Weighted clusters for the spin-1/2 Heisenberg model on the J₁–J₂–J₃ square lattice, J = (1, 0.4, 0.8)

Spins 1/2 sit on the infinite J₁–J₂–J₃ square lattice. Its 2D cell has one site (A), and A(1,0) is A shifted by (1,0) cells. Each cell's six bonds form three symmetry classes:
class 1, J₁ = 1: A–A(1,0), A–A(0,1) (first neighbours, making a connected net)
class 2, J₂ = 0.4: A–A(1,1), A–A(1,−1) (second neighbours, making separate nets)
class 3, J₃ = 0.8: A–A(2,0), A–A(0,2) (third neighbours, making separate nets)
H = Σ J Sᵢ·Sⱼ counts each bond once, with ħ = 1. Bound the ground-state energy per site, e.

Bounds are rounded outwards (lower ones down, upper ones up). Unless stated otherwise, gaps and percentages come from the printed numbers.

Let c₁, c₂, c₃ be the means of ⟨S·S⟩ over each class. Then e = 2c₁ + 0.8 c₂ + 1.6 c₃. Adding angular momenta shows 4c₃ ≥ −3/2 on a four-arm star (A, A(2,0), A(−2,0), A(0,2), A(0,−2)), 2c₁ + c₃ ≥ −3/4 on a triangle (A, A(1,0), A(−1,0)) and 4c₁ + 4c₂ + 2c₃ ≥ −3/2 on a 5-site simplex (A, A(1,0), A(−1,0), A(0,1), A(0,−1)). Multiplying by 0.15, 0.6 and 0.2 and summing gives e ≥ −0.9750.

Any state bounds e from above. These repeat a unit along the given cell vectors, perhaps with commuting or disjoint gates on top, so that interval arithmetic can evaluate them on the infinite lattice.
optimized unit | repeated by | e ≤
seven unentangled spins | (3,−4) (1,1) | −0.4617
seven spins with 42 commuting gates exp(−iθSᶻSᶻ), one a bond, in local axes | (3,−4) (1,1) | −0.5805
one 16-site cluster | (4,0) (0,4) | −0.5452
one 16-site cluster joined by four 4-site gates | (4,0) (1,4) | −0.5590

For Anderson's cluster bound, spread one cell's total couplings, 2 for c₁, 0.8 for c₂ and 1.6 for c₃, over the matching terms in a cluster, to make an operator W. Averaged over its symmetry copies, ⟨W⟩ = e in the ground state, so e ≥ λ for its lowest eigenvalue λ. The weights can be tuned, and other terms added with weights that cancel over equivalent places, since neither changes that average. These are six of 50 clusters tried with tuned weights, each the best trade-off of bound and simplicity in its size range, except III, picked as a weaker contrast:
I, a triangle with three of its 18 neighbours: A, A(1,0), A(0,−1), A(1,−1), A(1,1), A(−1,−1)
II, a triangle with five of its 18 neighbours: A, A(1,0), A(0,−1), A(1,−1), A(−1,0), A(0,1), A(2,0), A(0,−2)
III, a tetrahedron with four of its 21 neighbours: A, A(2,0), A(1,1), A(1,−1), A(0,1), A(0,−1), A(2,1), A(2,−1)
IV, a tetrahedron with six of its 20 neighbours: A, A(1,0), A(−1,0), A(0,−1), A(0,1), A(0,−2), A(1,−1), A(−1,−1), A(2,0), A(−2,0)
V, A with its twelve neighbours: A, A(1,0), A(−1,0), A(0,1), A(0,−1), A(1,1), A(1,−1), A(−1,1), A(−1,−1), A(2,0), A(−2,0), A(0,2), A(0,−2)
VI, a triangle with twelve of its 20 neighbours: A, A(1,0), A(−1,0), A(0,1), A(0,−1), A(0,2), A(0,−2), A(2,0), A(−2,0), A(1,1), A(1,−1), A(−1,1), A(−1,−1), A(3,0), A(−3,0)

The table has certified lower bounds on e, with the number of free weights in brackets. The gap is from a row's best bound to the best trial state's energy, relative to that energy's magnitude, 0.5805.
cluster | sites | bonds by class | equal weights | tuned weights | added pair terms | added four-site terms | gap | seconds
I | 6 | 6+4+2 | −1.1774 | −0.9386 (4) | none free | −0.9343 (5) | 61% | <0.1
II | 8 | 8+7+4 | −1.1269 | −0.8785 (8) | −0.8782 (10) | −0.8555 (51) | 47% | 0.3
III | 8 | 8+4+6 | −1.0300 | −0.9825 (1) | none free | none free | 69% | 0.3
IV | 10 | 11+10+6 | −1.0371 | −0.7758 (14) | −0.7749 (19) | −0.7553 (176) | 30% | 6
V | 13 | 16+16+10 | −0.8721 | −0.7203 (6) | −0.7132 (8) | −0.7032 (85) | 21% | 16
VI | 15 | 18+16+12 | −0.8616 | −0.7189 (15) | −0.7059 (26) | not run | 22% | 20
On V, tuned weights close 52% of the gap from −0.8721, added pair terms 2.4% and added four-site terms 3.4%. The 6 sites of I beat the 8 of III by 0.0482.

Number the sites of V from 1 to 13. Each row's terms share its weight evenly.
for | terms | equal weight | mean in a ground state of that W | tuned weight
c₁ | 1–2, 1–3, 1–4, 1–5 | 0.5 | −0.025 | 1.259
c₁ | 2–6, 2–7, 3–8, 3–9, 4–6, 4–8, 5–7, 5–9 | 1 | −0.076 | 0.199
c₁ | 2–10, 3–11, 4–12, 5–13 | 0.5 | −0.122 | 0.542
c₂ | 1–6, 1–7, 1–8, 1–9 | 0.2 | 0.001 | 0.413
c₂ | 2–4, 2–5, 3–4, 3–5 | 0.2 | 0.001 | 0.147
c₂ | 6–10, 6–12, 7–10, 7–13, 8–11, 8–12, 9–11, 9–13 | 0.4 | 0.002 | 0.24
c₃ | 1–10, 1–11, 1–12, 1–13 | 0.64 | −0.351 | 1.468
c₃ | 2–3, 4–5 | 0.32 | −0.643 | 0.076
c₃ | 6–7, 6–8, 7–9, 8–9 | 0.64 | −0.459 | 0.056
Equal weights let c₃ be −0.643 on 2–3 but −0.351 on the equivalent 1–10. Tuning gives these two terms the weights 0.038 and 0.37, and both means become −0.302 in a mixture of the tuned W's lowest states. For total Sᶻ = 1/2, 3/2, 5/2, 7/2, 9/2, W's lowest levels are −0.7203, −0.7203, −0.7203, −0.7065, −0.6744, and no other sector goes below the least of them. With these rounded weights, interval Cholesky factorization proves W ≥ −0.7204, so e ≥ −0.7204. The table's −0.7203 comes from a separate certificate, with the weights tuned to seven decimals.

That optimum still tells apart operators that the lattice makes equivalent. Added terms equalize the sets (a) and (b) in turn.
set | added terms | mean just before its turn | weight
(a) | S·S on 6–9, 7–8 | 0.081 | −0.223
(a) | S·S on 10–12, 10–13, 11–12, 11–13 | 0.163 | 0.223
(b) | S·S on 2–8, 2–9, 3–6, 3–7, 4–7, 4–9, 5–6, 5–8 | 0.057 | −0.321
(b) | S·S on 2–12, 2–13, 3–12, 3–13, 4–10, 4–11, 5–10, 5–11 | 0.091 | 0.321
The nine earlier weights are now 1.292, 0.312, 0.396, 0.351, 0.181, 0.268, 1.478, 0.064, 0.058. With this rounding, W ≥ −0.7133, so e ≥ −0.7133, a gain of 0.0071. With unrounded weights, the two steps bring 23% and 77% of the gain. The table's −0.7132 comes from a separate certificate, with the weights tuned to seven decimals.

The best lower bound is the table's entry for V with added four-site terms, whose certificate isn't printed. So −0.7032 ≤ e ≤ −0.5805, which is 0.1188 to 0.2415 below the unentangled state's −0.4617. Diagonalizing 18 sites with periods (3,3) (3,−3) gives an uncertified −0.6167.
uncertified mean | optimum of cluster V | best trial state | difference × coefficient in e
c₁ | −0.1077 | −0.0749 | 0.0656
c₂ | 0.0026 | 0.0079 | 0.0042
c₃ | −0.3062 | −0.2731 | 0.0530
The last column adds up to 0.1228, which differs from cluster V's gap of 0.1227 owing to rounding.

Retuning cluster V, without added terms, at other values of J₃ gives these bounds, beside its uncertified means:
J₃ | e ≥ | c₁ | c₂ | c₃
0.2 | −0.5148 | −0.29 | 0.07 | 0.03
0.4 | −0.5231 | −0.22 | 0.04 | −0.13
0.6 | −0.6080 | −0.15 | 0.01 | −0.26
1 | −0.8465 | −0.09 | −0.01 | −0.33
1.2 | −0.9802 | −0.08 | −0.01 | −0.34
1.6 | −1.2595 | −0.06 | −0.01 | −0.36
Used as a trial state at another J₃, the original ground state has energy e + (2c₃)(J₃ − 0.8), which can't be below that row's bound. Since e ≤ −0.5805, J₃ = 1.6 gives c₃ ≥ (−1.2595 + 0.5805)/1.6 ≥ −0.425 and J₃ = 0.4 gives c₃ ≤ (−0.5231 + 0.5805)/(−0.8) ≤ −0.071.